Weighted clusters for the spin-1/2 XY model in a field on a modulated body-centred cubic lattice, J = (0.6, 1), Δ = 0, h = 1

Spins 1/2 sit on an infinite body-centred cubic lattice with a periodic pattern of couplings. Its 3D cell has four sites (A1, A2, B, C), and B(−1,0,0) is B shifted by (−1,0,0) cells. Each cell's 16 bonds form two symmetry classes:
class 1, J₁ = 0.6: A1–B, A1–B(−1,0,0), A1–B(0,1,0), A1–B(−1,1,0), A2–B, A2–B(−1,0,0), A2–B(0,0,1), A2–B(−1,0,1) (making a connected net)
class 2, J₂ = 1: A1–C, A1–C(1,0,0), A1–C(0,0,−1), A1–C(1,0,−1), A2–C, A2–C(1,0,0), A2–C(0,−1,0), A2–C(1,−1,0) (making a connected net)
H = Σ J (SˣᵢSˣⱼ + SʸᵢSʸⱼ + Δ SᶻᵢSᶻⱼ) − h Σ Sᶻᵢ counts each bond once, with Δ = 0, h = 1 and ħ = 1. Bound the ground-state energy per site, e.

Bounds are rounded outwards (lower ones down, upper ones up), and the levels in the term-by-term sum down. Unless stated otherwise, gaps and percentages come from the printed numbers.

Let t₁, t₂ be the means of ⟨SˣSˣ + SʸSʸ⟩ over each class, z₁, z₂ those of ⟨SᶻSᶻ⟩ over each class and m(A), m(B), m(C) those of ⟨Sᶻ⟩ over each letter's sites. Then e = 1.2 t₁ + 2t₂ − 0.5 m(A) − 0.25 m(B) − 0.25 m(C). Let each bond take the field 0.15625 |J| from an A site, (5/24)|J| from a B site and 0.125 |J| from a C site. One bond splits by its total Sᶻ, with levels ±√(0.3² + 0.015625²), −0.109375, 0.109375 in class 1; ±√(0.5² + 0.015625²), −0.140625, 0.140625 in class 2. Term by term, e ≥ −2 × 0.3005 − 2 × 0.5003 = −1.6016.

Any state bounds e from above. These repeat a unit along the given cell vectors, perhaps with commuting or disjoint gates on top, so that interval arithmetic can evaluate them on the infinite lattice.
optimized unit | repeated by | e ≤
four unentangled spins | (1,0,0) (0,1,0) (0,0,1) | −0.8804
four spins with 16 commuting gates exp(−iθSᶻSᶻ), one a bond, in local axes | (1,0,0) (0,1,0) (0,0,1) | −0.9040
one 16-site cluster | (1,1,−1) (1,0,1) (1,−1,−1) | −0.8937
one 16-site cluster joined by four 4-site gates | (2,0,0) (0,1,1) (0,1,−1) | −0.8998

For Anderson's cluster bound, spread one cell's total couplings, 4.8 for t₁, 8 for t₂, 0 for z₁, 0 for z₂, −2 for m(A), −1 for m(B) and −1 for m(C), over the matching terms in a cluster, to make an operator W. Averaged over its symmetry copies, ⟨W⟩ = 4e in the ground state, so e ≥ λ/4 for its lowest eigenvalue λ. The weights can be tuned, and other terms added with weights that cancel over equivalent places, since neither changes that average. These are six of 50 clusters tried with tuned weights, each the best trade-off of bound and simplicity in its size range, except V, picked as a weaker contrast:
I, a square with two of its 20 neighbours: A1, B, A2, C(1,0,0), A1(1,0,0), A2(1,0,0)
II, a square with four of its 20 neighbours: A1, B, A1(1,0,0), C(1,0,0), B(0,1,0), C(1,0,−1), A2, A2(1,0,0)
III, a class-1 bond with eight of its 14 neighbours: A1, B, A1(1,0,0), B(−1,0,0), A2, A2(0,0,−1), C(1,0,0), C(1,0,−1), C, C(0,0,−1)
IV, a class-1 bond with ten of its 14 neighbours: A1, B, A1(1,0,0), B(−1,0,0), A2, A2(0,0,−1), C(1,0,0), C(1,0,−1), A2(1,0,0), A2(1,0,−1), C, C(0,0,−1)
V, a class-2 square with six of its 22 neighbours and two further sites: A1, C, A1(−1,0,0), C(0,0,−1), B(−1,0,0), B(−1,1,0), A1(0,0,1), A1(0,0,−1), A1(−1,0,1), A1(−1,0,−1), C(0,0,1), C(0,0,−2)
VI, a class-1 square with ten of its 22 neighbours: A1, B, A1(0,−1,0), B(−1,0,0), A2, A2(0,0,−1), C, C(1,0,0), C(0,−1,0), C(0,0,−1), C(1,−1,0), C(1,0,−1), C(0,−1,−1), C(1,−1,−1)

The table has certified lower bounds on e, with the number of free weights in brackets. The gap is from a row's best bound to the best trial state's energy, relative to that energy's magnitude, 0.9040.
cluster | sites | bonds by class | equal weights | tuned weights | added pair terms | added three-site terms | gap | seconds
I | 6 | 4+4 | −1.0433 | none free | none free | none free | 15% | 0.2
II | 8 | 6+6 | −1.0286 | −1.0035 (11) | −1.0032 (19) | −1.0031 (67) | 11% | 1
III | 10 | 7+10 | −0.9937 | −0.9731 (20) | −0.9727 (28) | −0.9724 (137) | 7.6% | 3
IV | 12 | 9+12 | −0.9919 | −0.9607 (25) | −0.9587 (47) | not run | 6.1% | 6
V | 12 | 4+12 | −1.0310 | −0.9902 (6) | −0.9846 (12) | −0.9841 (48) | 8.9% | 6
VI | 14 | 8+16 | −0.9622 | none free | none free | not run | 6.4% | 1
On IV, tuned weights close 35% of the gap from −0.9919 and added pair terms 2.3%. The 10 sites of III beat the 12 of V by 0.0117.

Number the sites of V from 1 to 12. Each row's terms share its weight evenly.
for | terms | equal weight | mean in a ground state of that W | tuned weight
t₁ | 1–5, 1–6, 3–5, 3–6 | 4.8 | −0.288 | 4.8
t₂ | 1–2, 1–4, 2–3, 3–4 | 8/3 | −0.249 | 5.12
t₂ | 2–7, 2–9, 4–8, 4–10 | 8/3 | −0.238 | 2.54
t₂ | 7–11, 8–12, 9–11, 10–12 | 8/3 | −0.283 | 0.34
z₁ | 1–5, 1–6, 3–5, 3–6 | 0 | −0.055 | 0
z₂ | 1–2, 1–4, 2–3, 3–4 | 0 | −0.031 | 0.11
z₂ | 2–7, 2–9, 4–8, 4–10 | 0 | −0.012 | −0.09
z₂ | 7–11, 8–12, 9–11, 10–12 | 0 | −0.041 | −0.02
m(A) | 1, 3 | −2/3 | 0.057 | −1.65
m(A) | 7, 8, 9, 10 | −4/3 | 0.237 | −0.35
m(B) | 5, 6 | −1 | 0.193 | −1
m(C) | 2, 4 | −0.5 | 0.128 | −0.96
m(C) | 11, 12 | −0.5 | 0.148 | −0.04
Equal weights let t₂ be −0.283 on 7–11 but −0.238 on the equivalent 2–7. Tuning gives these two terms the weights 0.085 and 0.64, and both means become −0.268 in a mixture of the tuned W's lowest states. For total Sᶻ = 0, 1, 2, 3, 4, W's lowest levels are −3.9084, −3.9597, −3.9612, −3.9067, −3.7190, and no other sector goes below the least of them. With these rounded weights, interval Cholesky factorization proves W ≥ −3.9612, so e ≥ −0.9903. The table's −0.9902 comes from a separate certificate, with the weights tuned to seven decimals.

That optimum still tells apart operators that the lattice makes equivalent. Added terms equalize the sets (a), (b) and (c) in turn, each the best of up to four tried, using three of the six further free weights.
set | added terms | mean just before its turn | weight
(a) | SˣSˣ + SʸSʸ on 1–11, 1–12, 3–11, 3–12 | −0.186 | 0.74
(a) | SˣSˣ + SʸSʸ on 2–8, 2–10, 4–7, 4–9 | −0.221 | −0.74
(b) | SˣSˣ + SʸSʸ on 1–3 | 0.241 | −0.41
(b) | SˣSˣ + SʸSʸ on 7–9, 8–10 | 0.282 | 0.41
(c) | Sᶻ₁Sᶻ₁₁, Sᶻ₁Sᶻ₁₂, Sᶻ₃Sᶻ₁₁, Sᶻ₃Sᶻ₁₂ | 0.005 | −0.55
(c) | Sᶻ₄Sᶻ₇, Sᶻ₂Sᶻ₈, Sᶻ₄Sᶻ₉, Sᶻ₂Sᶻ₁₀ | 0.012 | 0.55
The 13 earlier weights are now 4.8, 4.86, 3.4, −0.26, 0, 1.05, −1.48, 0.43, −1.88, −0.12, −1, −0.98, −0.02. With this rounding, W ≥ −3.9389, so e ≥ −0.9848, a gain of 0.0055. With unrounded weights, the three steps bring 55.3%, 36.4% and 8.3% of the gain. The table's −0.9846 comes from a separate certificate, with all twelve free weights tuned to seven decimals.

The best lower bound is the table's entry for IV with added pair terms, whose certificate isn't printed. So −0.9587 ≤ e ≤ −0.9040, which is 0.0236 to 0.0783 below the unentangled state's −0.8804. Diagonalizing 16 sites with periods (2,0,0) (0,1,1) (0,1,−1) gives an uncertified −0.9354.
uncertified mean | optimum of cluster IV | best trial state | difference × coefficient in e
t₁ | −0.2404 | −0.2252 | 0.0182
t₂ | −0.2604 | −0.2415 | 0.0378
z₁ | 0.0025 | 0.0178 | 0.0000
z₂ | −0.0166 | 0.0002 | 0.0000
m(A) | 0.1436 | 0.1471 | −0.0018
m(B) | 0.1923 | 0.1943 | −0.0005
m(C) | 0.1181 | 0.1148 | 0.0008
The last column adds up to 0.0545, which differs from cluster IV's gap of 0.0547 owing to rounding.

Retuning cluster IV, without added terms, at other values of h gives these bounds, beside some of its uncertified means:
h | e ≥ | m(A) | m(B) | m(C)
0.25 | −0.8948 | 0.03 | 0.04 | 0.02
0.5 | −0.9090 | 0.07 | 0.10 | 0.06
0.75 | −0.9308 | 0.09 | 0.13 | 0.07
1.25 | −1.0019 | 0.17 | 0.23 | 0.13
1.5 | −1.0481 | 0.20 | 0.26 | 0.16
2 | −1.1719 | 0.26 | 0.33 | 0.21
Used as a trial state at another h, the original ground state has energy e + (−0.5 m(A) − 0.25 m(B) − 0.25 m(C))(h − 1), which can't be below that row's bound. Since e ≤ −0.9040, h = 2 gives 0.5 m(A) + 0.25 m(B) + 0.25 m(C) ≤ (−1.1719 + 0.9040)/(−1) ≤ 0.268 and h = 0.25 gives 0.5 m(A) + 0.25 m(B) + 0.25 m(C) ≥ (−0.8948 + 0.9040)/0.75 ≥ 0.012.